Moments of a positive wave function for a linear rotor in an axial field

(a) A linear rotor has H = L² + V with V = −10 cos²θ, in units of its rotational constant. E₀ is its lowest energy. Enclose E₀ by the method of Handy and Bessis, with no trial state.
(b) As in (a), with V = −16 cos²θ.

Bounds are rounded outwards (lower ones down, upper ones up). Gaps and percentages come from the rounded numbers as printed.

(a) The ground state has no node, so work among functions of θ alone. Here ∇²ψ = ψ″ + ψ′ cot θ, with weight sin θ. With c = cos θ ∈ [−1, 1], V = −10c².

The lowest eigenfunction ψ is positive, so μₙ = (c²ⁿ, ψ) are moments of a positive measure; set μ₀ = 1. Moving H onto the test function gives Eμₙ = (Hc²ⁿ, ψ), which fixes each next moment.

Eμ₀ = −10μ₁ gives μ₁ = −E/10. As 1 − c² ≥ 0, μ₀ − μ₁ ≥ 0, that is E ≥ −10. As c² ≥ 0, μ₁ ≥ 0, that is E ≤ 0.

Eμ₁ = −2μ₀ + 6μ₁ − 10μ₂ gives μ₂ = (E² − 6E − 20)/100. As c²(1 − c²) ≥ 0, μ₁ − μ₂ ≥ 0, that is −E² − 4E + 20 ≥ 0. Its real zeros are near −6.899 and 2.90. It is negative on [−10, −6.9], so E₀ > −6.9. By Cauchy–Schwarz, μ₀μ₂ − μ₁² ≥ 0, that is E ≤ −10/3.

Eμ₂ = −12μ₁ + 20μ₂ − 10μ₃ gives μ₃ = (−E³ + 26E² + 20E − 400)/1000. By Cauchy–Schwarz with weight 1 − c², (μ₀ − μ₁)(μ₂ − μ₃) − (μ₁ − μ₂)² ≥ 0, that is −7E³ − 108E² − 220E + 800 ≥ 0. Its real zeros are near −12.0, −5.2237 and 1.82. It is negative on [−6.9, −5.23], so E₀ > −5.23. By Cauchy–Schwarz with weight c², μ₁μ₃ − μ₂² ≥ 0, that is −7E³ − 8E² + 80E − 200 ≥ 0. Its real zero is near −4.7821. It is negative on [−4.78, −10/3], so E₀ < −4.78.

Eμ₃ = −30μ₂ + 42μ₃ − 10μ₄ gives μ₄ = (E⁴ − 68E³ + 772E² + 3040E − 10800)/10000. By Cauchy–Schwarz with weight c² − c⁴, (μ₁ − μ₂)(μ₃ − μ₄) − (μ₂ − μ₃)² ≥ 0, that is −11E⁵ + 82E⁴ + 1544E³ − 2840E² − 26000E + 48000 ≥ 0. Its real zeros are near −8.23, −4.99124, 1.89, 3.75 and 15.0. It is negative on [−5.23, −4.992], so E₀ > −4.992. By Cauchy–Schwarz with weight c⁴, μ₂μ₄ − μ₃² ≥ 0, that is −11E⁵ + 262E⁴ − 1036E³ − 12040E² + 10000E + 28000 ≥ 0. Its real zeros are near −4.95808, −1.23 and 1.89. It is negative on [−4.958, −4.78], so E₀ < −4.958.

Eμ₄ = −56μ₃ + 72μ₄ − 10μ₅ gives μ₅ = (−E⁵ + 140E⁴ − 5108E³ + 37984E² + 218480E − 553600)/100000. As c⁴(1 − c²)³ ≥ 0, μ₂ − 3μ₃ + 3μ₄ − μ₅ ≥ 0, that is E⁵ − 110E⁴ + 3368E³ − 21624E² − 139280E + 329600 ≥ 0. Its real zeros are near −4.980632, 1.95, 15.3, 36.2 and 61.6. It is negative on [−4.992, −4.9807], so E₀ > −4.9807. As c⁶(1 − c²)² ≥ 0, μ₃ − 2μ₄ + μ₅ ≥ 0, that is −E⁵ + 120E⁴ − 3848E³ + 25144E² + 159680E − 377600 ≥ 0. Its real zeros are near −4.973399, 1.94, 15.0, 36.5 and 71.6. It is negative on [−4.9733, −4.958], so E₀ < −4.9733.

So −4.9807 ≤ E₀ ≤ −4.9733, a gap of 0.15% of the zero-point energy (5.02). Numerically (uncertified) E₀ ≈ −4.97690. On the same scale the lower bounds −10.0000, −6.9000, −5.2300, −4.9920 and −4.9807 miss it by 100%, 38%, 5.0%, 0.30% and 0.076%, and the upper bounds 0.0000, −3.3333, −4.7800, −4.9580 and −4.9733 by 99%, 33%, 3.9%, 0.38% and 0.072%.

(b) With c = cos θ ∈ [−1, 1], V = −16c².

Eμ₀ = −16μ₁ gives μ₁ = −E/16. As 1 − c² ≥ 0, μ₀ − μ₁ ≥ 0, that is E ≥ −16. As c² ≥ 0, μ₁ ≥ 0, that is E ≤ 0.

Eμ₁ = −2μ₀ + 6μ₁ − 16μ₂ gives μ₂ = (E² − 6E − 32)/256. As c²(1 − c²) ≥ 0, μ₁ − μ₂ ≥ 0, that is −E² − 10E + 32 ≥ 0. Its real zeros are near −12.550 and 2.55. It is negative on [−16, −12.6], so E₀ > −12.6. By Cauchy–Schwarz, μ₀μ₂ − μ₁² ≥ 0, that is E ≤ −16/3.

Eμ₂ = −12μ₁ + 20μ₂ − 16μ₃ gives μ₃ = (−E³ + 26E² + 104E − 640)/4096. By Cauchy–Schwarz with weight 1 − c², (μ₀ − μ₁)(μ₂ − μ₃) − (μ₁ − μ₂)² ≥ 0, that is −7E³ − 198E² − 1216E + 512 ≥ 0. Its real zeros are near −18.9, −9.8019 and 0.395. It is negative on [−12.6, −9.81], so E₀ > −9.81. By Cauchy–Schwarz with weight c², μ₁μ₃ − μ₂² ≥ 0, that is −7E³ − 38E² + 128E − 512 ≥ 0. Its real zero is near −8.5620. It is negative on [−8.56, −16/3], so E₀ < −8.56.

Eμ₃ = −30μ₂ + 42μ₃ − 16μ₄ gives μ₄ = (E⁴ − 68E³ + 508E² + 7888E − 11520)/65536. By Cauchy–Schwarz with weight c² − c⁴, (μ₁ − μ₂)(μ₃ − μ₄) − (μ₂ − μ₃)² ≥ 0, that is −11E⁵ − 80E⁴ + 2276E³ + 10288E² − 80384E + 12288 ≥ 0. Its real zeros are near −14.7, −9.21332, 0.156, 4.36 and 12.1. It is negative on [−9.81, −9.214], so E₀ > −9.214. By Cauchy–Schwarz with weight c⁴, μ₂μ₄ − μ₃² ≥ 0, that is −11E⁵ + 208E⁴ + 164E³ − 26320E² − 25088E − 20480 ≥ 0. Its real zero is near −9.06534. It is negative on [−9.065, −8.56], so E₀ < −9.065.

Eμ₄ = −56μ₃ + 72μ₄ − 16μ₅ gives μ₅ = (−E⁵ + 140E⁴ − 4508E³ + 5392E² + 486272E − 256000)/1048576. As c⁴(1 − c²)³ ≥ 0, μ₂ − 3μ₃ + 3μ₄ − μ₅ ≥ 0, that is E⁵ − 92E⁴ + 2012E³ + 3120E² − 212096E + 63488 ≥ 0. Its real zeros are near −9.17709, 0.301, 13.0, 31.2 and 56.7. It is negative on [−9.214, −9.178], so E₀ > −9.178. As c⁶(1 − c²)² ≥ 0, μ₃ − 2μ₄ + μ₅ ≥ 0, that is −E⁵ + 108E⁴ − 2588E³ − 4208E² + 260480E − 51200 ≥ 0. Its real zeros are near −9.12508, 0.197, 12.0, 33.1 and 71.9. It is negative on [−9.125, −9.065], so E₀ < −9.125.

So −9.178 ≤ E₀ ≤ −9.125, a gap of 0.77% of the zero-point energy (6.85). Numerically (uncertified) E₀ ≈ −9.1508. On the same scale the lower bounds −16.000, −12.600, −9.810, −9.214 and −9.178 miss it by 100%, 50%, 9.6%, 0.92% and 0.40%, and the upper bounds 0.000, −5.333, −8.560, −9.065 and −9.125 by 134%, 56%, 8.6%, 1.3% and 0.38%.